Testing seven moments of three qubits

X, Y, Z are Pauli matrices. Does any state have these means?
  (a) ⟨X₃⟩ = 0.2, ⟨Z₁⟩ = −0.3, ⟨X₁Z₃⟩ = −0.6, ⟨Y₁Y₂⟩ = −0.8, ⟨Y₁Y₃⟩ = −0.2, ⟨Z₁X₃⟩ = 0.8, ⟨Y₁Y₂X₃⟩ = −0.5
  (b) ⟨X₃⟩ = 0.1, ⟨Z₁⟩ = −0.3, ⟨X₁Z₃⟩ = −0.5, ⟨Y₁Y₂⟩ = 0.7, ⟨Y₁Y₃⟩ = −0.8, ⟨Z₁X₃⟩ = 0.3, ⟨Y₁Y₂X₃⟩ = 0.5
  (c) ⟨X₃⟩ = 0.8, ⟨Z₁⟩ = −0.8, ⟨X₁Z₃⟩ = −0.5, ⟨Y₁Y₂⟩ = 0.5, ⟨Y₁Y₃⟩ = 0.2, ⟨Z₁X₃⟩ = −0.8, ⟨Y₁Y₂X₃⟩ = 0.4
  (d) ⟨X₃⟩ = −0.8, ⟨Z₁⟩ = 0.4, ⟨X₁Z₃⟩ = −0.2, ⟨Y₁Y₂⟩ = 0.8, ⟨Y₁Y₃⟩ = 0.4, ⟨Z₁X₃⟩ = −0.4, ⟨Y₁Y₂X₃⟩ = −0.8

(a) For A = x₁·X₁ + x₂·iY₁ + x₃·iY₂ + x₄·iY₁X₃ + x₅·Z₃ with real x, every state has ⟨A†A⟩ = xᵀMx ≥ 0. Here Mᵢⱼ is the real part of ⟨Oᵢ†Oⱼ⟩, for the operators O in A:
  M₁₁ = 1; M₁₂ = −⟨Z₁⟩; M₁₃ = 0; M₁₄ = −⟨Z₁X₃⟩; M₁₅ = ⟨X₁Z₃⟩
  M₂₂ = 1; M₂₃ = ⟨Y₁Y₂⟩; M₂₄ = ⟨X₃⟩; M₂₅ = 0
  M₃₃ = 1; M₃₄ = ⟨Y₁Y₂X₃⟩; M₃₅ = 0
  M₄₄ = 1; M₄₅ = −⟨Y₁Y₃⟩
  M₅₅ = 1
With the given numbers, M = [[1, 0.3, 0, −0.8, −0.6], [0.3, 1, −0.8, 0.2, 0], [0, −0.8, 1, −0.5, 0], [−0.8, 0.2, −0.5, 1, 0.2], [−0.6, 0, 0, 0.2, 1]]. No principal 2 × 2 minor is negative. Completing squares,
  10xᵀMx = (2/5)(−3x₁ + x₄ + 5x₅)² + (1/10)(−8x₂ + 10x₃ − 5x₄)² + (1/90)(15x₁ + 18x₂ − 10x₄)² + (11/90)(−6x₁ + 7x₄)² − (1/2)x₁².

The squared forms are independent, so a negative coefficient makes xᵀMx negative for some x, and no state has these means. For example, A = 4X₁ − iY₁ + iY₂ + 3iY₁X₃ + 2Z₃ demands 31 + 8⟨Z₁⟩ − 24⟨Z₁X₃⟩ + 16⟨X₁Z₃⟩ − 2⟨Y₁Y₂⟩ − 6⟨X₃⟩ + 6⟨Y₁Y₂X₃⟩ − 12⟨Y₁Y₃⟩ ≥ 0, but 31 + 8·(−0.3) − 24·0.8 + 16·(−0.6) − 2·(−0.8) − 6·0.2 + 6·(−0.5) − 12·(−0.2) = −0.4.

(b) With the given numbers, M = [[1, 0.3, 0, −0.3, −0.5], [0.3, 1, 0.7, 0.1, 0], [0, 0.7, 1, 0.5, 0], [−0.3, 0.1, 0.5, 1, 0.8], [−0.5, 0, 0, 0.8, 1]]. Completing squares,
  10xᵀMx = (1/10)(7x₂ + 10x₃ + 5x₄)² + (1/10)(−5x₁ + 8x₄ + 10x₅)² + (1/110)(10x₁ − 25x₂ + 11x₄)² + (29/110)(5x₁ + 4x₂)² − (24/5)x₂².

No state has these means: A = X₁ − iY₁ + 2iY₂ − 2iY₁X₃ + 2Z₃ demands 14 + 2⟨Z₁⟩ + 4⟨Z₁X₃⟩ + 4⟨X₁Z₃⟩ − 4⟨Y₁Y₂⟩ + 4⟨X₃⟩ − 8⟨Y₁Y₂X₃⟩ + 8⟨Y₁Y₃⟩ ≥ 0, but 14 + 2·(−0.3) + 4·0.3 + 4·(−0.5) − 4·0.7 + 4·0.1 − 8·0.5 + 8·(−0.8) = −0.2.

(c) With the given numbers, M = [[1, 0.8, 0, 0.8, −0.5], [0.8, 1, 0.5, 0.8, 0], [0, 0.5, 1, 0.4, 0], [0.8, 0.8, 0.4, 1, −0.2], [−0.5, 0, 0, −0.2, 1]]. Completing squares,
  10xᵀMx = (1/10)(5x₂ + 10x₃ + 4x₄)² + (1/10)(−5x₁ − 2x₄ + 10x₅)² + (1/8)(7x₁ + 6x₂ + 8x₄)² + (11/8)(x₁ + 2x₂)² − (5/2)x₂².

No state has these means: A = 3X₁ − 2iY₁ + iY₂ − iY₁X₃ + Z₃ demands 16 + 12⟨Z₁⟩ + 6⟨Z₁X₃⟩ + 6⟨X₁Z₃⟩ − 4⟨Y₁Y₂⟩ + 4⟨X₃⟩ − 2⟨Y₁Y₂X₃⟩ + 2⟨Y₁Y₃⟩ ≥ 0, but 16 + 12·(−0.8) + 6·(−0.8) + 6·(−0.5) − 4·0.5 + 4·0.8 − 2·0.4 + 2·0.2 = −0.6.

(d) With the given numbers, M = [[1, −0.4, 0, 0.4, −0.2], [−0.4, 1, 0.8, −0.8, 0], [0, 0.8, 1, −0.8, 0], [0.4, −0.8, −0.8, 1, −0.4], [−0.2, 0, 0, −0.4, 1]]. Completing squares,
  5xᵀMx = (1/5)(4x₂ + 5x₃ − 4x₄)² + (1/5)(−x₁ − 2x₄ + 5x₅)² + (1/25)(8x₁ − 4x₂ + 5x₄)² + (1/350)(28x₁ − 9x₂)² + (13/14)x₂².

No square has a negative coefficient, which proves nothing by itself. But the means are those of |↑↑↑⟩ + 3|↑↓↑⟩ − 2|↑↓↓⟩ + |↓↑↑⟩ − 2|↓↑↓⟩ − |↓↓↑⟩ (with Z = 1 on ↑), of squared norm 20.